Adsorbed layer on the honeycomb lattice, with a hard core, V₄, V₅, V₆ and V₇

The infinite honeycomb lattice consists of the integer points (x, y) with x − y not divisible by 3, with metric R² = x² + xy + y². Each site has an occupation n = 0 or 1, and H = Σ V nᵢnⱼ, counting each pair once, with couplings labelled by symmetry class. No two particles may form a pair of class 1, 2 or 3. The particles model adatoms on the threefold hollows of a close-packed layer, ignoring any lower symmetry of the substrate.

class | R² | example | pairs per site
1 | 1 | (1,0) to (0,1) | 3/2
2 | 3 | (2,0) to (0,1) | 3
3 | 4 | (−1,0) to (1,0) | 3/2
4 | 7 | (−2,0) to (0,1) | 3
5 | 9 | (−2,0) to (1,0) | 3
6 | 12 | (−2,0) to (0,2) | 3
7 | 13 | (4,0) to (0,1) | 3

Bound the least energy per site E₀ at each coverage θ from 0 to close packing, for (V₄, V₅, V₆, V₇) = (−6, 1, 2, 2), (5, 4, 2, 2), (8, 4, 3, 1) and (4, 3, 4, 2).

With spatial averages θ = ⟨n⟩ and P = ⟨nᵢnⱼ⟩, the energy per site is E = 3V₄P₄ + 3V₅P₅ + 3V₆P₆ + 3V₇P₇. An inequality that holds in every state of a small cluster can be averaged over all the cluster's symmetry images. That makes it a linear constraint on these moments in any configuration, periodic or not. Below, a, b, c, … are the values on a cluster's sites, in order, and brackets give the classes of their pairs. Coexisting domains of two structures attain the chord between their points (θ, E). Kanamori's method proves a chord to be E₀ by writing E minus the chord as a sum of nonnegative terms.

For (−6, 1, 2, 2), E = −18P₄ + 3P₅ + 6P₆ + 6P₇. A search of periodic cells suggests these structures, with moments (θ, P₄, P₅, P₆, P₇):
I: the empty lattice; (0, 0, 0, 0, 0); E = 0
II: particles only where x − 2y ≡ 0 mod 7 (14-site √7×√7 cell); (1/7, 1/14, 0, 0, 0); E = −9/7
III: particles only where 4x − y ≡ 1, 8 mod 18 (12-site cell); (1/6, 1/12, 0, 1/18, 1/36); E = −1

On the 4-site cluster a (1,0), b (0,1), c (3,1), d (0,2) [ab, ad, bd excluded; ac, cd in class 4; bc in 5], the integer N = a+b−c+d has ⟨N⟩ = 2θ and ⟨N²⟩ = 4θ − 4P₄ − 2P₅, so N(N−1) ≥ 0 gives L₁ = θ − 2P₄ − P₅ ≥ 0.
Chord I–II is exact, as E + 9θ = 9L₁ + 12P₅ + 6P₆ + 6P₇ ≥ 0.
On the 10-site cluster a (0,−1), b (1,−1), c (−1,0), d (1,0), e (2,0), f (−1,1), g (0,1), k (2,1), l (0,2), m (1,2), add these lines, whose means follow the arrows:
  −(a + b + c + d + e + f + g + k + l + m) → −10θ
  ae + bk + bl + cl + ef + fm → 6P₄
  al + bm + ce + fk → 4P₅
  ak + cm → 2P₆
  am + ck → 2P₇
Over 25 allowed states the least sum is −1, so L₂ = 1 − 10θ + 6P₄ + 4P₅ + 2P₆ + 2P₇ ≥ 0.
Chord II–III is exact, as E − (12θ − 3) = 18L₁ + 3L₂ + 9P₅ ≥ 0.
On a (1,0), b (4,0), c (0,1), d (0,2), e (1,2) [ac, ad, ae, cd, ce, de excluded; be in 4; ab in 5; bd in 6; bc in 7], N = a−b+c+d+e has ⟨N⟩ = 3θ and ⟨N²⟩ = 5θ − 2P₄ − 2P₅ − 2P₆ − 2P₇, so N(N−1) ≥ 0 gives L₃ = θ − P₄ − P₅ − P₆ − P₇ ≥ 0.
Also 1/6 − θ = (1/3)L₁ + (1/6)L₂ + (1/3)L₃, so III is close-packed.

So at chemical potential μ the ground state has θ = 1/7 for −9 < μ < 12. A linear program at fixed θ also bounds E₀, starting from the range that the one-site moment leaves each term alone (Fréchet's inequalities). The table gives its bound at the θ of II and III as larger clusters are admitted, and the worst gap there, relative to |E| = 9/7 of II.

θ | 1/7 | 1/6 | gap
each term alone (Fréchet) | −18/7 | −3 | 156%
plus L on ≤ 4 sites | −9/7 | −3/2 | 39%
plus L on ≤ 5 sites | −9/7 | −3/2 | 39%
plus L on ≤ 10 sites | −9/7 | −1 | 0

For (5, 4, 2, 2), E = 15P₄ + 12P₅ + 6P₆ + 6P₇. The candidates are:
I: θ = 0, E = 0
IV: particles only at (−1,−3), (4,−3), (0,1), (4,2), with periods (9,0), (0,9) (54-site 3√3×3√3 cell); (2/27, 0, 0, 0, 0); E = 0
V: particles only where 4x − y ≡ 1, 17 mod 36 (24-site cell); (1/12, 0, 0, 0, 1/72); E = 1/12
VI: particles only where 7x − y ≡ 1, 5 mod 30 (20-site cell); (1/10, 0, 0, 1/30, 1/60); E = 3/10
II: θ = 1/7, E = 15/14
III: θ = 1/6, E = 7/4

Chord I–IV is exact, as E = 15P₄ + 12P₅ + 6P₆ + 6P₇ ≥ 0.
On a (2,−2), b (3,−2), c (0,−1), d (1,−1), e (3,−1), f (4,−1), g (−1,0), k (1,0), l (2,0), m (4,0), o (−1,1), p (0,1), r (2,1), s (3,1), t (−2,2), u (0,2), v (1,2), w (3,2), β (−1,3), γ (1,3), add:
  −(o + s) − 3(c + f + g + m) − 4(a + b + d + e + k + l + p + r + u + v) → −54θ
  4(af + ap + bc + br + cl + dr + du + ep + ev + fk) + 3(ag + bm + ct + fw + gu + mv) + 2(ks + kt + lo + lw) + ov + su → 68P₄
  4(ar + bp + dv + eu) + 3(ce + cu + df + fv + gl + km) + 2(ao + bs + dt + ew) + gβ + mγ + or + ps → 46P₅
  4(au + bv) + 3(am + bg + cr + fp + gv + mu) + 2(ds + eo) + dβ + eγ − (oγ + sβ) → 30P₆
  4(as + av + bo + bu) + 3(cv + dm + eg + fu + gr + mp) + cβ + fγ → 36P₇
  2cf − 2os → 0, in a further class 8, with R² = 16
  2(aw + bt + cm + fg) − (cγ + fβ) − 3(ow + st) → 0, in a further class 10, with R² = 21
  2gm − 2tw → 0, in a further class 11, with R² = 25
Over 426 allowed states the least sum is −4, so L₄ = 2 − 27θ + 34P₄ + 23P₅ + 15P₆ + 18P₇ ≥ 0.
Chord IV–V is exact, as E − (9θ − 2/3) = (1/3)L₄ + (11/3)P₄ + (13/3)P₅ + P₆ ≥ 0.
On a (2,−2), b (3,−2), c (0,−1), d (1,−1), e (3,−1), f (−1,0), g (1,0), k (2,0), l (−1,1), m (0,1), o (2,1), p (0,2), r (1,2), add:
  −(a + b + c + d + e + f + g + k + l + m + o + p + r) → −13θ
  af + am + bc + bo + ck + do + dp + em + er + fp + kl + lr → 12P₄
  al + ao + bm + ce + cp + dr + ep + fk + lo → 9P₅
  ap + bf + br + co + el + fr → 6P₆
  ar + bl + bp + cr + ef + fo → 6P₇
Over 65 allowed states the least sum is −1, so L₅ = 1 − 13θ + 12P₄ + 9P₅ + 6P₆ + 6P₇ ≥ 0.
Chord V–VI is exact, as E − (13θ − 1) = L₅ + 3P₄ + 3P₅ ≥ 0.
On a (2,−2), b (0,−1), c (1,−1), d (3,−1), e (−1,0), f (1,0), g (2,0), k (−1,1), l (0,1), m (2,1), o (0,2), p (1,2), add:
  −(a + b + c + d + e + f + g + k + l + m + o + p) → −12θ
  ae + al + bg + cm + co + dl + dp + eo + gk + kp → 10P₄
  ak + am + bd + bo + cp + do + eg + km → 8P₅
  ao + bm + dk + ep → 4P₆
  ap + bp + de + em → 4P₇
Over 49 allowed states the least sum is −1, so L₆ = 1 − 12θ + 10P₄ + 8P₅ + 4P₆ + 4P₇ ≥ 0.
Chord VI–II is exact, as E − (18θ − 3/2) = (3/2)L₆ ≥ 0.
Chord II–III is exact, as E − ((57/2)θ − 3) = (3/2)L₁ + 3L₂ + (3/2)P₅ ≥ 0.
So θ = 2/27 for 0 < μ < 9, θ = 1/12 for 9 < μ < 13, θ = 1/10 for 13 < μ < 18 and θ = 1/7 for 18 < μ < 57/2. At θ = 1/6 the linear program's bound, with Fréchet's inequalities always kept, drops from 7/4 to 5/3 without L₁ and 3/2 without L₂. No other single L matters there.

For (8, 4, 3, 1), E = 24P₄ + 12P₅ + 9P₆ + 3P₇. The candidates are:
I: θ = 0, E = 0
IV: θ = 2/27, E = 0
V: θ = 1/12, E = 1/24
VII: particles only where 4x − y ≡ 1, 17 mod 33 (22-site cell); (1/11, 0, 0, 0, 1/33); E = 1/11
VIII: particles only where 7x − y ≡ 1, 5 mod 24 (16-site cell); (1/8, 0, 1/24, 0, 1/24); E = 5/8
IX: particles only at (0,1), with periods (3,0), (0,3) (6-site √3×√3 cell); (1/6, 0, 1/6, 0, 0); E = 2

Chord I–IV is exact, as E = 24P₄ + 12P₅ + 9P₆ + 3P₇ ≥ 0.
Chord IV–V is exact, as E − ((9/2)θ − 1/3) = (1/6)L₄ + (55/3)P₄ + (49/6)P₅ + (13/2)P₆ ≥ 0.
Chord V–VII is exact, as E − ((13/2)θ − 1/2) = (1/2)L₅ + 18P₄ + (15/2)P₅ + 6P₆ ≥ 0.
On a (2,−2), b (0,−1), c (1,−1), d (3,−1), e (−2,0), f (−1,0), g (1,0), k (2,0), l (−1,1), m (0,1), o (2,1), p (−2,2), r (0,2), s (1,2), t (−2,3), u (−1,3), add:
  t + u − (b + c + d + e + f + g + k + l + m + o + p + r + s) → −11θ
  2(bk + ce) + af + bp + co + cr + dm + ds + em + fr + gp + kl + ls + ou + st → 17P₄
  2bd + br + cp + cs + dr + eg + fk + lo + ps − gt → 9P₅
  2ae + bo + dl + er + fs + kp + ot − (bt + cu) → 6P₆
  bs + df + fo + op − (bu + ct + eu + kt) → 0, in class 7
  ek − du → 0, in class 8
  dp + es − 2au → 0, in a further class 9, with R² = 19
  2de + eo − dt − 2at → 0, in class 10
Over 157 allowed states the least sum is −1, so L₇ = 1 − 11θ + 17P₄ + 9P₅ + 6P₆ ≥ 0.
Chord VII–VIII is exact, as E − ((47/3)θ − 4/3) = (1/2)L₅ + (5/6)L₇ + (23/6)P₄ + P₆ ≥ 0.
On a (1,−1), b (1,0), c (4,0), d (0,1) [ab, ad, bd excluded; bc in 5; ac, cd in 7], N = a+b−c+d has ⟨N⟩ = 2θ and ⟨N²⟩ = 4θ − 2P₅ − 4P₇, so N(N−1) ≥ 0 gives L₈ = θ − P₅ − 2P₇ ≥ 0.
Chord VIII–IX is exact, as E − (33θ − 7/2) = (7/2)L₂ + 2L₈ + 3P₄ + 2P₆ ≥ 0.
So θ = 2/27 for 0 < μ < 9/2, θ = 1/12 for 9/2 < μ < 13/2, θ = 1/11 for 13/2 < μ < 47/3 and θ = 1/8 for 47/3 < μ < 33. At θ = 1/6 the linear program's bound drops from 2 to 17/12 without L₂. No other single L matters there.

For (4, 3, 4, 2), E = 12P₄ + 9P₅ + 12P₆ + 6P₇. The candidates are:
I: θ = 0, E = 0
IV: θ = 2/27, E = 0
V: θ = 1/12, E = 1/12
II: θ = 1/7, E = 6/7
IX: θ = 1/6, E = 3/2

Chord I–IV is exact, as E = 12P₄ + 9P₅ + 12P₆ + 6P₇ ≥ 0.
Chord IV–V is exact, as E − (9θ − 2/3) = (1/3)L₄ + (2/3)P₄ + (4/3)P₅ + 7P₆ ≥ 0.
Chord V–II is exact, as E − (13θ − 1) = L₅ + 6P₆ ≥ 0.
Chord II–IX is exact, as E − (27θ − 3) = 3L₁ + 3L₂ + 6P₆ ≥ 0.
So θ = 2/27 for 0 < μ < 9, θ = 1/12 for 9 < μ < 13 and θ = 1/7 for 13 < μ < 27. At θ = 1/6 the linear program's bound drops from 3/2 to 4/3 without L₁ and 7/6 without L₂. No other single L matters there.

The searches whose results were kept took 0.8 s, with candidate clusters and inequalities already listed.